Building a superpotential for a deep Gaussian cluster potential with Coulomb repulsion, one function at a time

In the continuum in three dimensions, H = −10.4∇² + V(r), in MeV and fm, with V(r) = −120e^(−0.2r²) + 6 erf(0.75r)/r. Bound the lowest level E with ℓ = 2 by factorizing H. Errors are relative to the binding energy.

Bounds are rounded outwards (lower ones down, upper ones up). Errors come from the printed numbers, unless stated otherwise.

For ℓ = 2 and any φ(r), let A = d/dr − 3/r + φ. On reduced radial functions H = 10.4A†A + L, where L = V + 10.4(φ′ + 6φ/r − φ²), so E ≥ inf L (Barta), as A†A ≥ 0. If the solution of Au = 0 has a finite norm and energy, it gives the upper bound ⟨L⟩. Maximizing inf L is a convex problem. Of 22 candidate terms, each step adds the one that does best and can be rounded and proved in interval arithmetic, with near ties going to the shorter formula. A few of the others, picked by rank, are compared with it, using unrounded and uncertified optima. The tables give each step's bounds, L at a few radii, and the time to round and prove the lower bound. Errors are measured from the middle of the node count's interval.

1. Alone, r/(4 + r²) leaves an error of 24%. Using r e^(−0.04r²) instead would make it about the same, and using r e^(−0.5r) instead would make it about the same. With φ = 7r/(4 + r²), L = 6 erf(0.75r)/r + 509.6/(4 + r²) − 655.2r²/(4 + r²)² − 120e^(−0.2r²) ≥ −30, tightest at r ≈ 1.7. Here u = r³ (4 + r²)^(−7/2).
2. Adding r e^(−0.04r²) removes 94% of the error. That gain would be 76% as large with r/(25 + r²), under 1% with 1/√r and under 1% with 1/(2 + r). With φ = 1.4r/(4 + r²) + 0.955r e^(−0.04r²), L = 6 erf(0.75r)/r + 69.524e^(−0.04r²) − 0.79456r²e^(−0.04r²) + 101.92/(4 + r²) − 9.48506r²e^(−0.08r²) − 27.8096r²e^(−0.04r²)/(4 + r²) − 49.504r²/(4 + r²)² − 120e^(−0.2r²) ≥ −24.58, tightest at r ≈ 1.5.
3. Adding r e^(−0.25r²) removes 67% of the error. That gain would be 95% as large with r/(25 + r²), under 1% with 1/√r and under 1% with 1/(5 + r). With φ = −1.1r/(4 + r²) + 1.177r e^(−0.04r²) + 0.343r e^(−0.25r²), φ′ = 1.1(2 + r)(r − 2)/(4 + r²)² + 0.04708(25 − 2r²)e^(−0.04r²) + 0.1715(2 − r²)e^(−0.25r²) and L ≥ −24.33, tightest at r ≈ 1.7 and 3.6.
4. Adding r e^(−0.5r) removes 74% of the error. That gain would be 96% as large with r/(25 + r²). With φ = −3.7r/(4 + r²) + 1.26r e^(−0.04r²) + 0.4575r e^(−0.25r²) + 0.5807r e^(−0.5r), φ′ = 3.7(2 + r)(r − 2)/(4 + r²)² + 0.0504(25 − 2r²)e^(−0.04r²) + 0.22875(2 − r²)e^(−0.25r²) + 0.29035(2 − r)e^(−0.5r) and L ≥ −24.24, tightest at r ≈ 1.2, 1.9 and 3.3.
5. Adding r e^(−r) removes 54% of the error. That gain would be 97% as large with r/(0.25 + r²). With φ = −1.7r/(4 + r²) + 0.95r e^(−0.04r²) + 0.166r e^(−0.25r²) + 1.1106r e^(−0.5r) − 0.5446r e^(−r), φ′ = 1.7(2 + r)(r − 2)/(4 + r²)² + 0.038(25 − 2r²)e^(−0.04r²) + 0.083(2 − r²)e^(−0.25r²) + 0.5553(2 − r)e^(−0.5r) + 0.5446(r − 1)e^(−r) and L ≥ −24.223, tightest at r ≈ 1.0, 1.8 and 2.8.

A validated node count gives −24.2087 < E < −24.2086.
step | lower | error | upper | error | L(0.7) | L(1.3) | L(1.8) | L(2.4) | L(4) | time
1 | −30 | 24% | −22.0 | 9.1% | −6.6 | −26.4 | −29.7 | −22.9 | −4.1 | 10 ms
2 | −24.58 | 1.5% | u ∉ L² | – | −22.31 | −24.41 | −24.44 | −23.91 | −24.25 | 30 ms
3 | −24.33 | 0.50% | u ∉ L² | – | −24.05 | −24.20 | −24.32 | −24.10 | −24.05 | 60 ms
4 | −24.24 | 0.13% | u ∉ L² | – | −23.744 | −24.233 | −24.237 | −24.195 | −23.633 | 90 ms
5 | −24.223 | 0.059% | u ∉ L² | – | −24.178 | −24.217 | −24.222 | −24.215 | −22.95 | 0.1 s

Refitting without one term multiplies the final unrounded error by 7.3 (r/(4 + r²)), 12 (r e^(−0.04r²)), 2.7 (r e^(−0.25r²)), 4.8 (r e^(−0.5r)) and 2.3 (r e^(−r)). At step 5 the dual optimum (uncertified), the lowest-energy distribution that these terms can't rule out, puts probabilities 0.184, 0.626 and 0.190 at r ≈ 1.01, 1.78 and 2.81. Its ⟨r⟩ ≈ 1.83 and ⟨V⟩ ≈ −59.4 compare with the true 1.83 and −59.5.